Ground-state bootstrap of two planar rotors with nematic coupling

The angles φⱼ have period 2π, and nⱼ = −i ∂/∂φⱼ has no cut-off. H = n₁² + n₂² + V, with
  V = 0.25 cos(φ₁ − φ₂) − 2 cos 3φ₁ − 2 cos 3φ₂ − 0.5 cos(2φ₁ − 2φ₂).
Bound the ground energy E₀ on both sides.

Bounds are rounded outwards (lower ones down, upper ones up). Gaps and growth factors come from the printed numbers, and keep two significant digits.

The ground state is invariant under (φ₁, φ₂) → (−φ₁, −φ₂) and (φ₁, φ₂) → (φ₂, φ₁). For an angle θ, write i[H, θ] = 2κm with [θ, m] = i, and V′ = i[m, V]. The stationarity of m sin tθ is the recursion 2κt⟨m cos tθ m⟩ = ⟨V′ sin tθ⟩ − ½κt³⟨cos tθ⟩. For instance, at t = 1:
  θ = 3φ₁: κ = 9, m = (1/3)n₁, V′ = (−sin(φ₁ − φ₂) + 24 sin 3φ₁ + 4 sin(2φ₁ − 2φ₂))/12
    ⟨m cos θ m⟩ = (24 − 108⟨cos 3φ₁⟩ − ⟨cos(2φ₁ + φ₂)⟩ + 4⟨cos(φ₁ + 2φ₂)⟩ + ⟨cos(4φ₁ − φ₂)⟩ − 24⟨cos 6φ₁⟩ − 4⟨cos(5φ₁ − 2φ₂)⟩)/432
  θ = 2φ₁ − 2φ₂: κ = 8, m = 0.25n₁ − 0.25n₂, V′ = −0.125 sin(φ₁ − φ₂) + 1.5 sin 3φ₁ − 1.5 sin 3φ₂ + 0.5 sin(2φ₁ − 2φ₂)
    ⟨m cos θ m⟩ = (4 − ⟨cos(φ₁ − φ₂)⟩ + 12⟨cos(2φ₁ + φ₂)⟩ + 12⟨cos(φ₁ + 2φ₂)⟩ − 64⟨cos(2φ₁ − 2φ₂)⟩ + ⟨cos(3φ₁ − 3φ₂)⟩ − 12⟨cos(5φ₁ − 2φ₂)⟩ − 12⟨cos(2φ₁ − 5φ₂)⟩ − 4⟨cos(4φ₁ − 4φ₂)⟩)/256
  θ = φ₁ − φ₂: κ = 2, m = 0.5n₁ − 0.5n₂, V′ = −0.25 sin(φ₁ − φ₂) + 3 sin 3φ₁ − 3 sin 3φ₂ + sin(2φ₁ − 2φ₂)
    ⟨m cos θ m⟩ = (−1 − 4⟨cos(φ₁ − φ₂)⟩ + 12⟨cos(2φ₁ + φ₂)⟩ + 12⟨cos(φ₁ + 2φ₂)⟩ + ⟨cos(2φ₁ − 2φ₂)⟩ − 12⟨cos(4φ₁ − φ₂)⟩ − 12⟨cos(φ₁ − 4φ₂)⟩ − 4⟨cos(3φ₁ − 3φ₂)⟩)/32

For a real periodic F, H is the local energy ε = (H exp F)/exp F plus a positive form in the operators ∂ⱼ − ∂ⱼF. Take
  F = −0.09 cos(φ₁ − φ₂) + 0.19 cos 3φ₁ + 0.19 cos 3φ₂ + 0.05 cos(2φ₁ − 2φ₂)
  ∂₁F = 0.09 sin(φ₁ − φ₂) − 0.57 sin 3φ₁ − 0.1 sin(2φ₁ − 2φ₂)
  ∂₂F = −0.09 sin(φ₁ − φ₂) − 0.57 sin 3φ₂ + 0.1 sin(2φ₁ − 2φ₂)
  ε = −0.343 + 0.088 cos(φ₁ − φ₂) − 0.29 cos 3φ₁ − 0.0057 cos(2φ₁ + φ₂) − 0.0057 cos(φ₁ + 2φ₂) − 0.29 cos 3φ₂ − 0.0919 cos(2φ₁ − 2φ₂) − 0.0513 cos(4φ₁ − φ₂) − 0.0513 cos(φ₁ − 4φ₂) + 0.16245 cos 6φ₁ − 0.018 cos(3φ₁ − 3φ₂) + 0.16245 cos 6φ₂ + 0.057 cos(5φ₁ − 2φ₂) + 0.057 cos(2φ₁ − 5φ₂) + 0.01 cos(4φ₁ − 4φ₂)
A sum of squares proves ε ≥ −0.83, so E₀ ≥ −0.83.

At level L, an operator O combines products of up to L of V's exponentials, and of up to L − 1 with one nⱼ. Every state has ⟨O†O⟩ ≥ 0, and the ground state is stationary and has ⟨O†[H, O]⟩ ≥ 0 too. The least and greatest ⟨H⟩ that they allow bound E₀, by exactly checked semidefinite duals. The gap is from the lower bound to the best trial energy, relative to the energy gained from V, −E₀ ≈ 0.465.

L | operators | lower, from ⟨O†O⟩ alone | lower | upper | gap | seconds
1 | 11 | −0.815 | −0.516 | none | 0.11 | 0.1
2 | 49 | −0.4706 | −0.464798 | 2.397 | 1.6×10⁻⁴ | 0.5
3 | 129 | −0.464781 | −0.464721392 | 1.104 | 1.1×10⁻⁸ | 6

Trial states give E₀ ≤ −0.435 (a product state) and E₀ ≤ −0.464721387 (all |nⱼ| ≤ 15). The bootstrap's upper bound can't pass about −0.12, the ground energy with n shifted by (0.5, 0.5), whose commutators are the same. With constraints left out at level 2:

restriction | lower | distance from the best trial energy grows by
only multiples of one term's angle | −0.4672 | ×32
no product of two exponentials | −0.476 | ×150
no new operator uses 3φ₁ or 3φ₂ | −0.510 | ×590
no new operator uses 2φ₁ − 2φ₂ | −0.4659 | ×15
no new operator uses φ₁ − φ₂ | −0.46553 | ×11

The constraints bound other means too. The last two columns are uncertified.

mean of | certified at level 2, with ⟨H⟩ ≤ the trial energy | an optimum of ⟨O†O⟩ ≥ 0 at level 1 | product state
cos(2φ₁ − 2φ₂) | [0.0566, 0.0617] | 0.25 | 0 within 10⁻⁴
cos(φ₁ − φ₂) | [−0.141, −0.121] | 0.19 | 0 within 10⁻⁴
cos 3φ₁ | [0.2106, 0.2118] | 0.34 | 0.21
n₁² | [0.2201, 0.2225] | 0.32 | 0.21
n₁n₂ | [−0.0161, −0.0140] | −0.016 | 0 within 10⁻⁴

Second-order perturbation theory gives −0.4757, which is provably too low.